Stretching zero-point energy of 1-iodopropane

Consider the 7 bonds to hydrogen of 1-iodopropane (SMILES CCCI), with the dihedral I–C–C–C near 180°, leaving out all other motion: 1 and 2 are C–H (1.098 Å, a = 1.95 Å⁻¹); 3 and 4 are C–H (1.103 Å, a = 1.95 Å⁻¹); 5 and 6 are C–H (1.103 Å, a = 1.94 Å⁻¹); 7 is C–H (1.102 Å, a = 1.93 Å⁻¹). With Δrᵢ a bond's extension and aᵢ its Morse parameter, let xᵢ = aᵢΔrᵢ ∈ ℝ, pᵢ = −i∂/∂xᵢ and yᵢ = 1 − exp(−xᵢ). Wilson's kinetic matrix and B3LYP/def2-SVP force constants, rounded and without couplings under 0.4%, give symmetric matrices g and f. In cm⁻¹, H = p·gp + y·fy, with

p·gp = 68.9(p₁² + p₂² + p₃² + p₄²) + 68.2(p₅² + p₆²) + 67.5p₇² − 3.5p₁p₂ − 3p₃p₄ − 3.2(p₅p₆ + p₅p₇ + p₆p₇),
y·fy = 35700(y₁² + y₂² + y₇²) + 34500(y₃² + y₄²) + 35100(y₅² + y₆²) + 480y₃y₄ + 360y₅y₆ + 350(y₅y₇ + y₆y₇).

Bound its lowest eigenvalue E. All claims are about this model, not about experiment.

Bounds, including any figure marked "at least", are rounded outwards (lower ones down, upper ones up); within lower bounds, ε and d·η/2 are rounded up, and the bonds' energies down. The percentages below come from the printed numbers.

Uncoupled, each bond would be a Morse oscillator with energy √(gᵢᵢfᵢᵢ) − gᵢᵢ/4, in all 2·1551.1276 + 2·1524.5435 + 2·1530.1475 + 1535.4619 = 10747.0991. Since |2gᵢⱼpᵢpⱼ| ≤ ε(gᵢᵢpᵢ² + gⱼⱼpⱼ²) for ε = |gᵢⱼ|/√(gᵢᵢgⱼⱼ), and likewise for f, paying for the cross terms leaves the shares (0.974, 0.974, 0.978, 0.978, 0.952, 0.952, 0.952) of the gᵢᵢ and (1, 1, 0.993, 0.993, 0.989, 0.989, 0.99) of the fᵢᵢ. So E ≥ 2·1531.05 + 2·1502.52 + 2·1485.05 + 1490.96 = 10528.2, and with one quantum in bond 5 the next level is at least 13400.91.

Completing a square with any vector field F(x) gives p·gp ≥ div F − F·g⁻¹F. Take F = N(y − η) for a matrix N with diagonal d, so that div F = Σdᵢ(1 − yᵢ), and put η = f⁻¹d/2. What remains is a quadratic form, and

E ≥ tr N − d·η/2 whenever f − Nᵀg⁻¹N ⪰ 0.

For N = diag(1548.3, 1548.3, 1530.1, 1530.1, 1517.9, 1517.9, 1522.8) that matrix has the pivots 885, 0.658, 504, 7.98, 1280, 965, 3.29, and E ≥ 10715.4 − 115.85. The choice N = √(gf) makes the matrix vanish. Its trace is half the sum of the harmonic frequencies 3038.9, 3060.4, 3096.6, 3106.1, 3122.4, 3130.2, 3176.3, which before their rounding is at least 10865.447. It has d = (1568.23, 1568.23, 1541.61, 1541.61, 1546.88, 1546.88, 1552.02) and η = (0.0220, 0.0220, 0.0222, 0.0222, 0.0218, 0.0218, 0.0215), whose unrounded values give d·η/2 ≤ 119.099.

From above, take the product of exp(−bᵢ(1 − mᵢ)xᵢ + bᵢyᵢ), with b = (22.76, 22.76, 22.38, 22.38, 22.69, 22.69, 23) and means ⟨y⟩ = m = (0.022, 0.022, 0.0222, 0.0222, 0.0218, 0.0218, 0.0215). Its energy is 5314.70 (kinetic) + 5313.98 (variances) + 119.16 (m·fm). Ritz's method multiplies it by polynomials in y. Each distance below is to the best opposite bound, 10746.360027 or 10746.360029, relative to the anharmonic correction 119.099.

method | bound | distance | time
N diagonal | ≥ 10599.55 | 123% | 30 ms
N on bonds that meet (17 entries) | ≥ 10746.348 | 0.010% | 20 ms
N full (49 entries) | ≥ 10746.348 | 0.010% | 8 ms
degree 0 (1 function) | ≤ 10747.9 | 1.3% | 40 ms
degree 2 (36 functions) | ≤ 10746.383 | 0.019% | 40 ms
degree 4 (330 functions) | ≤ 10746.360064 | 3.1×10⁻⁵% | 60 ms
degree 6 (1716 functions) | ≤ 10746.360029 | 1.7×10⁻⁶% | 100 ms

Temple's inequality, with the variance 0.002241 at degree 6 and the next level's bound 13400.91, gives E ≥ 10746.360027. That beats the full N. So 10746.360027 ≤ E ≤ 10746.360029 for 1-iodopropane, and the uncoupled value is too high by at least 0.73.

Forcing some entries of N to zero, and maximizing its trace again, shows what the 5 kinds of pair with the largest |NᵢⱼNⱼᵢ| are worth; the loss is the fall in the lower bound. Couplings are relative to the geometric mean of the diagonal, and the correlation of the y's is the Ritz state's.

pairs | bonds | in g | in f | correlation | loss
(1,2) | C–H, C–H | −0.025 | 0 | −0.013 | 39
(5,7) (6,7) | C–H, C–H | −0.024 | 0.005 | −0.014 | 40
(5,6) | C–H, C–H | −0.023 | 0.005 | −0.014 | 28
(3,4) | C–H, C–H | −0.022 | 0.007 | −0.014 | 22
(1,3) (2,4) | C–H, C–H | 0 | 0 | 0.000 | <0.3

For other masses, recalculate the full N, and the Ritz value at degree 6 with b and m adapted to the new g. A deuteron on bond 1 makes g₁₁ = 37.12 and 10336.964 ≤ E ≤ 10336.977. A deuteron on bond 3 makes g₃₃ = 37.12 and 10343.997 ≤ E ≤ 10344.009. A deuteron on bond 5 makes g₅₅ = 36.75 and 10342.399 ≤ E ≤ 10342.412. A deuteron on bond 7 makes g₇₇ = 36.37 and 10340.909 ≤ E ≤ 10340.922. In this model deuterium therefore prefers bond 1 (C–H), by at least 3.9 cm⁻¹.

Gaps and ratios use the printed bounds unless stated. Intermediate decimals and uncertified values are each rounded from full precision. The final lower bound is from Temple's inequality.